Which excitation classes a density-matrix bound needs: HBCl⁺ with Cl–B–H at 135°, (8e, 8o)

The model geometry is linear, with these bond lengths in Å: B–Cl 1.60; B–H 1.19. From there the angle Cl–B–H is set to 135°. H is the Coulomb Hamiltonian of 8 electrons in the 8 natural orbitals of a ¹A′ CASSCF/cc-pVDZ solution, with 7 inner orbitals (6 a′, 1 a″) kept full. This finite model is defined by its integrals in double precision, and its lower bounds say nothing about the continuum.

Orbitals (Cs labels; main atomic weights; outer means beyond the valence shells):
1 (a′): mixed; Cl 3p 49%, B 2p 17%, B 2s 16%
2 (a″): π(B–Cl); Cl 3p 85%, B 2p 14%
3 (a′): σ(B–Cl, B–H); Cl 3p 34%, B 2p 27%, H 1s 26%
4 (a′): σ(B–Cl); Cl 3p 70%, B 2s 13%
5 (a′): mixed; B 2p 43%, B 2s 20%, non-valence 16%
6 (a″): π*(B–Cl); B 2p 55%, Cl 3p 12%, non-valence 33%
7 (a′): partly outer
8 (a′): σ*(B–H); H 1s 44%, B 2p 24%, non-valence 17%

The determinant Φ with occupations |22220000⟩ lies at −484.4391 hartree. E is H's lowest singlet eigenvalue, in millihartree (mEh) from there, and −E will be called the correlation energy. If operators are sorted by whether each index is filled or empty in Φ, which classes tighten the lower bound?

Energy bounds are rounded outwards (lower ones down, upper ones up). The gaps and percentages that follow come from the printed numbers.

⟨H⟩ is linear in the one- and two-electron density matrices (the moments), so its minimum under conditions that every state obeys is a lower bound, here certified in interval arithmetic. The minimizing moments are called the optimum. With annihilators a, occupations n = a†a and their total N, ⟨B†B⟩ ≥ 0 for any linear combination B of monomials aa (D), a†a† (Q) or a†a (G). For aaa (T1) or a†aa (T2), the three-electron terms cancel in ⟨B†B + BB†⟩ ≥ 0. The moments are spin-invariant, and obey the sum rules ⟨X(N − 8)⟩ = ⟨XS_z⟩ = 0 for X = 1 or a†a.

Full CI (924 ¹A′ functions) gives a state Ψ with the leading weights |22220000⟩ 0.947, |21211100⟩ 0.0046, |20220200⟩ 0.0042, |22202000⟩ 0.0041, |12121001⟩ 0.0038, |22111010⟩ 0.0026 and occupations 1.979, 1.975, 1.972, 1.966, 0.037, 0.029, 0.023, 0.020. Ψ proves E ≤ −85.664 and is numerically exact, so a lower bound's gap to that is its own slack. DQG gives E ≥ −95.54 in 0.5 s, a gap of 9.876 mEh, or 12% of the correlation energy.

Write o for an annihilator on the filled orbitals 1, 2, 3 and 4, and v for one on the empty 5, 6, 7 and 8. The column Φ has ⟨B†B⟩, or ⟨B†B + BB†⟩, in Φ for a monomial B on distinct spin orbitals. Moments are uncertified. Barring one class of monomials from the B of DQG gives:
class | monomials | Φ | E ≥ without it | factor on the gap
oo (D) | C(8,2) = 28 | 1 | −99.35 | ×1.39
ov (D) | 8×8 = 64 | 0 | −96.18 | ×1.06
vv (D) | C(8,2) = 28 | 0 | −99.52 | ×1.40
o†o† (Q) | C(8,2) = 28 | 0 | −100.49 | ×1.50
o†v† (Q) | 8×8 = 64 | 0 | −95.81 | ×1.03
v†v† (Q) | C(8,2) = 28 | 1 | −100.20 | ×1.47
o†o (G) | 8×8 = 64 | 0 | −141.6 | ×5.66
o†v (G) | 8×8 = 64 | 0 | −438 | ×35.7
v†o (G) | 8×8 = 64 | 1 | −436 | ×35.5
v†v (G) | 8×8 = 64 | 0 | −134.4 | ×4.93

Without vv, the optimum violates D, for example on orbitals 4 [σ(B–Cl)], 5 [mixed] and 6 [π*(B–Cl)]. Take B₁ = a₄↓a₄↑, B₂ = a₅↓a₅↑ and B₃ = a₆↓a₆↑.
rounded mean of | Ψ | optimum
B₁†B₁ = n₄↑n₄↓ | 0.9750 | 0.9772
B₂†B₂ = n₅↑n₅↓ | 0.0085 | 0.0090
B₃†B₃ = n₆↑n₆↓ | 0.0071 | 0.0076
B₁†B₂ = a†₄↑a†₄↓a₅↓a₅↑ | −0.0642 | −0.0817
B₁†B₃ = a†₄↑a†₄↓a₆↓a₆↑ | −0.0386 | −0.0556
B₂†B₃ = a†₅↑a†₅↓a₆↓a₆↑ | 0.0033 | −0.0032
For B = B₁ + 6B₂ + 5B₃, the last column gives ⟨B†B⟩ = 0.9772 + 36×0.0090 + 25×0.0076 − 12×0.0817 − 10×0.0556 − 60×0.0032 = −0.2372, against 0.5001 in Ψ.

Without o†o†, the optimum violates Q, for example on orbitals 2 [π(B–Cl)] and 6 [π*(B–Cl)]. Take B₁ = a†₆↑a†₆↓ and B₂ = a†₂↑a†₂↓.
rounded mean of | Ψ | optimum
B₁†B₁ = (1−n₆↑)(1−n₆↓) = 1 − n₆↑ − n₆↓ + n₆↑n₆↓ | 0.978 | 0.978
B₂†B₂ = (1−n₂↑)(1−n₂↓) = 1 − n₂↑ − n₂↓ + n₂↑n₂↓ | 0.005 | 0.003
B₁†B₂ = a₆↓a₆↑a†₂↑a†₂↓ = a†₂↑a†₂↓a₆↓a₆↑ | −0.067 | −0.083
In the last column the cross term's size exceeds the Cauchy–Schwarz limit √(0.978×0.003) = 0.054. For B = B₁ + 8B₂, ⟨B†B⟩ = 0.978 + 64×0.003 − 16×0.083 = −0.158, against 0.226 in Ψ.

Without o†v, the optimum violates G, for example on orbitals 1 [mixed], 2 [π(B–Cl)], 6 [π*(B–Cl)] and 8 [σ*(B–H)]. Take B₁ = a†₆↓a₂↓, B₂ = a†₂↑a₆↑ and B₃ = a†₁↑a₈↑.
rounded mean of | Ψ | optimum
B₁†B₁ = n₂↓(1−n₆↓) = n₂↓ − n₂↓n₆↓ | 0.985 | 0.919
B₂†B₂ = (1−n₂↑)n₆↑ = n₆↑ − n₂↑n₆↑ | 0.012 | 0.081
B₃†B₃ = (1−n₁↑)n₈↑ = n₈↑ − n₁↑n₈↑ | 0.004 | 0.050
B₁†B₂ = a†₂↓a₆↓a†₂↑a₆↑ = a†₂↑a†₂↓a₆↓a₆↑ | −0.067 | −0.261
B₁†B₃ = a†₂↓a₆↓a†₁↑a₈↑ = −a†₁↑a†₂↓a₈↑a₆↓ | −0.018 | −0.194
B₂†B₃ = a†₆↑a₂↑a†₁↑a₈↑ = −a†₁↑a†₆↑a₈↑a₂↑ | 0.004 | −0.004
For B = B₁ + 2B₂ + 2B₃, the last column gives ⟨B†B⟩ = 0.919 + 4×0.081 + 4×0.050 − 4×0.261 − 4×0.194 − 8×0.004 = −0.409, against 0.741 in Ψ.

Now add one three-index class to DQG. An eigenvalue is the least value of a condition's mean square over B with coefficients of norm 1, here at the DQG optimum (– if above −10⁻⁵).
class | monomials | Φ | eigenvalue | E ≥ | gap closed
ooo (T1) | C(8,3) = 56 | 1 | – | −95.54 | 0%
oov (T1) | C(8,2)×8 = 224 | 0 | −0.0073 | −90.76 | 48%
ovv (T1) | 8×C(8,2) = 224 | 0 | −0.0053 | −90.92 | 47%
vvv (T1) | C(8,3) = 56 | 1 | – | −95.54 | 0%
o†oo (T2) | 8×C(8,2) = 224 | 0 | −0.0012 | −95.45 | 0.9%
o†ov (T2) | 8×8×8 = 512 | 0 | −0.0045 | −91.88 | 37%
o†vv (T2) | 8×C(8,2) = 224 | 1 | – | −95.54 | 0%
v†oo (T2) | 8×C(8,2) = 224 | 1 | – | −95.54 | 0%
v†ov (T2) | 8×8×8 = 512 | 0 | −0.0052 | −91.28 | 43%
v†vv (T2) | 8×C(8,2) = 224 | 0 | −0.0011 | −95.47 | 0.7%

Within oov, the DQG optimum violates T1, for example on orbitals 2 [π(B–Cl)], 4 [σ(B–Cl)] and 6 [π*(B–Cl)]. For B = a₆↑a₄↑a₂↑ (braces are anticommutators), {B†, B} = n₂↑n₄↑n₆↑ + (1−n₂↑)(1−n₄↑)(1−n₆↑) = 1 − n₂↑ − n₄↑ − n₆↑ + n₂↑n₄↑ + n₂↑n₆↑ + n₄↑n₆↑ has the mean 0.0007 in Ψ, but −0.0012 in that optimum. Alone, this inequality gives E ≥ −95.48, closing 0.6% of the gap.

Two classes in the same B also bring their cross terms. The best six of the 21 pairs within T1 or T2:
pair | their separate shares | E ≥ | gap closed
o†ov with v†vv | 37% and 0.7% | −89.23 | 64%
o†oo with v†ov | 0.9% and 43% | −89.40 | 62%
oov with vvv | 48% and 0% | −89.45 | 62%
oov with ovv | 48% and 47% | −89.66 | 60%
ooo with ovv | 0% and 47% | −89.83 | 58%
o†vv with v†ov | 0% and 43% | −89.83 | 58%

Across o†ov and v†vv, the DQG optimum violates T2, for example on orbitals 2 [π(B–Cl)], 5 [mixed] and 6 [π*(B–Cl)]. Take B₁ = a†₂↓a₅↑a₂↑ and B₂ = a†₆↓a₆↑a₅↑.
rounded mean of | Ψ | DQG
{B₁†, B₁} = n₂↑(1−n₂↓)n₅↑ + (1−n₂↑)n₂↓(1−n₅↑) = n₂↓ − n₂↑n₂↓ + n₂↑n₅↑ − n₂↓n₅↑ | 0.0080 | 0.0103
{B₂†, B₂} = n₅↑n₆↑(1−n₆↓) + (1−n₅↑)(1−n₆↑)n₆↓ | 0.0062 | 0.0029
{B₁†, B₂} = −[n₅↑ + (1−n₅↑)]a†₂↑a†₆↓a₆↑a₂↓ = −a†₂↑a†₆↓a₆↑a₂↓ | 0.0068 | 0.0064
In the last column the cross term's size exceeds the Cauchy–Schwarz limit √(0.0103×0.0029) = 0.0055. For B = B₁ − 2B₂, ⟨B†B + BB†⟩ = 0.0103 + 4×0.0029 − 4×0.0064 = −0.0037, against 0.0056 in Ψ. Alone, this 2×2 block gives E ≥ −95.48, closing 0.6% of the gap.

Across o†oo and v†ov, the DQG optimum violates T2, for example on orbitals 2 [π(B–Cl)], 4 [σ(B–Cl)], 6 [π*(B–Cl)] and 7 [partly outer]. Take B₁ = a†₂↓a₄↑a₂↑ and B₂ = a†₇↓a₆↑a₂↑.
rounded mean of | Ψ | DQG
{B₁†, B₁} = n₂↑(1−n₂↓)n₄↑ + (1−n₂↑)n₂↓(1−n₄↑) = n₂↓ − n₂↑n₂↓ + n₂↑n₄↑ − n₂↓n₄↑ | 0.0067 | 0.0075
{B₂†, B₂} = n₂↑n₆↑(1−n₇↓) + (1−n₂↑)(1−n₆↑)n₇↓ | 0.0030 | 0.0001
{B₁†, B₂} = [n₂↑ + (1−n₂↑)]a†₄↑a†₇↓a₆↑a₂↓ = a†₄↑a†₇↓a₆↑a₂↓ | 0.0021 | 0.0035
In the last column the cross term's size exceeds the Cauchy–Schwarz limit √(0.0075×0.0001) = 0.0009. For B = B₁ − 2B₂, ⟨B†B + BB†⟩ = 0.0075 + 4×0.0001 − 4×0.0035 = −0.0061, against 0.0103 in Ψ. Alone, this 2×2 block gives E ≥ −95.50, closing 0.4% of the gap.

From the best pair, classes are added according to the eigenvalue that they expose at the last optimum.
added | eigenvalue | spin-adapted operators | E ≥ | gap over −E | DQG gap closed | seconds
o†ov, v†vv | −0.0080 | 280 | −89.23 | 4.2% | 64% | 0.8
v†oo | −0.0048 | 368 | −87.464 | 2.1% | 82% | 0.9
v†ov | −0.00098 | 560 | −86.539 | 1.0% | 91% | 2.5
o†oo | −0.00034 | 648 | −86.198 | 0.62% | 95% | 3.5
o†vv | −0.00032 | 736 | −85.902 | 0.28% | 98% | 4.1
ooo, oov, ovv, vvv | not calculated | 960 | −85.902 | 0.28% | 98% | 5.4

With 29% of the operators, o†ov and v†vv bring 65% of what all of T1 and T2 bring.